Weighted clusters for the spin-1/2 ring-exchange model on the frustrated bilayer kagome lattice, J = (0.5, 0.2, 1), K = 0.2

Spins 1/2 sit on the infinite frustrated bilayer kagome lattice. Its 2D cell has six sites (A1 to A6), and A3(−1,1) is A3 shifted by (−1,1) cells. Each cell's 27 bonds form three symmetry classes:
class 1, J₁ = 0.5: A1–A3, A1–A3(−1,1), A1–A5, A1–A5(0,1), A2–A4, A2–A4(1,−1), A2–A6, A2–A6(1,0), A3–A5, A3–A5(1,0), A4–A6, A4–A6(0,1) (in a layer, making separate nets)
class 2, J₂ = 0.2: A1–A4, A2–A3, A5–A6 (rungs, making dimers)
class 3, J₃ = 1: A1–A2, A1–A2(−1,1), A1–A6, A1–A6(0,1), A2–A5, A2–A5(1,0), A3–A4, A3–A4(1,−1), A3–A6, A3–A6(1,0), A4–A5, A4–A5(0,1) (diagonals between the layers, making a connected net)
H = Σ J Sᵢ·Sⱼ + K Σ R counts each bond once, with K = 0.2 and ħ = 1. Each cell has a term R on the rings A1–A3(−1,1)–A2(−1,1)–A4, A1–A3–A2–A4, A1–A4–A6–A5, A1–A4–A6(0,1)–A5(0,1), A2–A3–A5–A6 and A2–A3–A5(1,0)–A6(1,0). It is the cyclic permutation of the four spins plus its inverse. Bound the ground-state energy per site, e.

Bounds are rounded outwards (lower ones down, upper ones up). Gaps and percentages come from the printed numbers.

Let c₁, c₂, c₃ be the means of ⟨S·S⟩ over each class and r that of ⟨R⟩ over the rings. Then e = c₁ + 0.1 c₂ + 2c₃ + 0.2 r. One bond has S·S = −3/4, 1/4 at total spin 0, 1, with levels −0.375, 0.125 in class 1; −0.15, 0.05 in class 2; −0.75, 0.25 in class 3. R lies between −2 and 2. Term by term, e ≥ −2 × 0.375 − (1/2) × 0.15 − 2 × 0.75 − 0.4 = −2.7250.

Any state bounds e from above. These repeat a unit along the given cell vectors, perhaps with commuting or disjoint gates on top, so that interval arithmetic can evaluate them on the infinite lattice.
optimized unit | repeated by | e ≤
six unentangled spins | (1,0) (0,1) | −0.3380
one 16-site and one 2-site cluster | (1,1) (1,−2) | −0.5181
one 16-site and one 2-site cluster joined by four 4-site gates | (1,1) (1,−2) | −0.5713

For Anderson's cluster bound, spread one cell's total couplings, 6 for c₁, 0.6 for c₂, 12 for c₃ and 1.2 for r, over the matching terms in a cluster, to make an operator W. Averaged over its symmetry copies, ⟨W⟩ = 6e in the ground state, so e ≥ λ/6 for its lowest eigenvalue λ. The weights can be tuned, and other terms added with weights that cancel over equivalent places, since neither changes that average. These are six of 50 clusters tried with tuned weights, each the best trade-off of bound and simplicity in its size range, except II, picked as a weaker contrast:
I, A1 with five of its nine neighbours: A1, A3(−1,1), A5(0,1), A4, A2(−1,1), A3
II, a 6-site simplex: A1, A2, A3, A4, A5, A6
III, a 6-site simplex with two of its twelve neighbours: A1, A2, A3, A4, A5, A6, A5(1,0), A1(1,−1)
IV, a class-2 bond with its eight neighbours: A1, A4, A2, A3, A5, A6, A5(0,1), A6(0,1), A2(−1,1), A3(−1,1)
V, A1 with its nine neighbours and three further sites: A1, A3(−1,1), A5(0,1), A4, A2(−1,1), A6(0,1), A3, A5, A2, A6, A3(−1,0), A1(0,−1), A2(−1,0)
VI, A1 with its nine neighbours and six further sites: A1, A4, A3, A5, A5(0,1), A3(−1,1), A3(−1,0), A3(0,1), A5(1,0), A5(−1,1), A1(1,0), A1(−1,0), A2, A6, A6(0,1), A2(−1,1)

The table has certified lower bounds on e, with the number of free weights in brackets. The gap is from a row's best bound to the best trial state's energy, relative to 0.6213, that state's depth below the infinite-temperature energy 0.05.
cluster | sites | bonds by class | equal weights | tuned weights | added pair terms | added four-site terms | gap | seconds
I | 6 | 5+2+5 | −1.1350 | −0.8872 (9) | none free | −0.8089 (18) | 38% | 0.1
II | 6 | 6+3+6 | −0.9331 | none free | none free | none free | 58% | <0.1
III | 8 | 9+3+8 | −0.8462 | −0.7208 (10) | none free | −0.6985 (43) | 20% | 0.3
IV | 10 | 12+5+12 | −0.8353 | −0.6835 (4) | none free | −0.6744 (13) | 17% | 0.9
V | 13 | 16+6+16 | −0.7902 | −0.6759 (41) | −0.6729 (71) | not run | 16% | 16
VI | 16 | 20+5+16 | −0.8891 | −0.6807 (10) | −0.6741 (23) | not run | 17% | 36
On V, tuned weights close 52% of the gap from −0.7902 and added pair terms 1.4%.

Number the sites of IV from 1 to 10. Each row's terms share its weight evenly.
for | terms | equal weight | mean in a ground state of that W | tuned weight
c₁ | 1–4, 1–5, 1–7, 1–10, 2–3, 2–6, 2–8, 2–9 | 4 | 0.165 | 3.326
c₁ | 3–6, 4–5, 7–10, 8–9 | 2 | 0.003 | 2.674
c₂ | 1–2 | 0.12 | −0.405 | 0.543
c₂ | 3–4, 5–6, 7–8, 9–10 | 0.48 | −0.006 | 0.057
c₃ | 1–3, 1–6, 1–8, 1–9, 2–4, 2–5, 2–7, 2–10 | 8 | −0.251 | 10.756
c₃ | 3–5, 4–6, 7–9, 8–10 | 4 | −0.658 | 1.244
r | 1–2–6–5, 1–2–8–7, 1–4–3–2, 1–10–9–2 | 0.8 | −0.417 | 0.993
r | 3–4–5–6, 9–10–7–8 | 0.4 | −1.632 | 0.207
Equal weights let c₃ be −0.658 on 3–5 but −0.251 on the equivalent 1–3. Tuning gives these two terms the weights 0.31 and 1.3, and both means become −0.323 in a mixture of the tuned W's lowest states. For total Sᶻ = 0, 1, 2, 3, 4, W's lowest levels are −4.1011, −4.1010, −4.1001, −3.8143, −0.0305, and no other sector goes below the least of them. With these rounded weights, interval Cholesky factorization proves W ≥ −4.1011, so e ≥ −0.6836. The table's −0.6835 comes from a separate certificate, with the weights tuned to seven decimals.

The best lower bound is the table's entry for V with added pair terms, whose certificate isn't printed. So −0.6729 ≤ e ≤ −0.5713, which is 0.2333 to 0.3349 below the unentangled state's −0.3380. Diagonalizing 18 sites with periods (1,1) (1,−2) gives an uncertified −0.6530.
uncertified mean | optimum of cluster V | best trial state | difference × coefficient in e
c₁ | 0.0828 | 0.1369 | 0.0541
c₂ | −0.0934 | −0.1366 | −0.0043
c₃ | −0.3145 | −0.3028 | 0.0234
r | −0.5865 | −0.4455 | 0.0282
The last column adds up to 0.1014, which differs from cluster V's gap of 0.1016 owing to rounding.

Retuning cluster V, without added terms, at other values of K gives these bounds, beside its uncertified means:
K | e ≥ | c₁ | c₂ | c₃ | r
−0.4 | −0.6526 | −0.20 | 0.25 | −0.19 | 0.24
−0.2 | −0.6097 | −0.20 | 0.25 | −0.20 | 0.21
0 | −0.5839 | −0.04 | 0.10 | −0.28 | −0.19
0.4 | −0.8200 | 0.01 | −0.13 | −0.24 | −0.84
0.6 | −1.0052 | −0.10 | −0.11 | −0.15 | −1.01
1 | −1.4301 | −0.14 | −0.11 | −0.09 | −1.09
Used as a trial state at another K, the original ground state has energy e + (r)(K − 0.2), which can't be below that row's bound. Since e ≤ −0.5713, K = 1 gives r ≥ (−1.4301 + 0.5713)/0.8 ≥ −1.074 and K = 0 gives r ≤ (−0.5839 + 0.5713)/(−0.2) ≤ 0.063.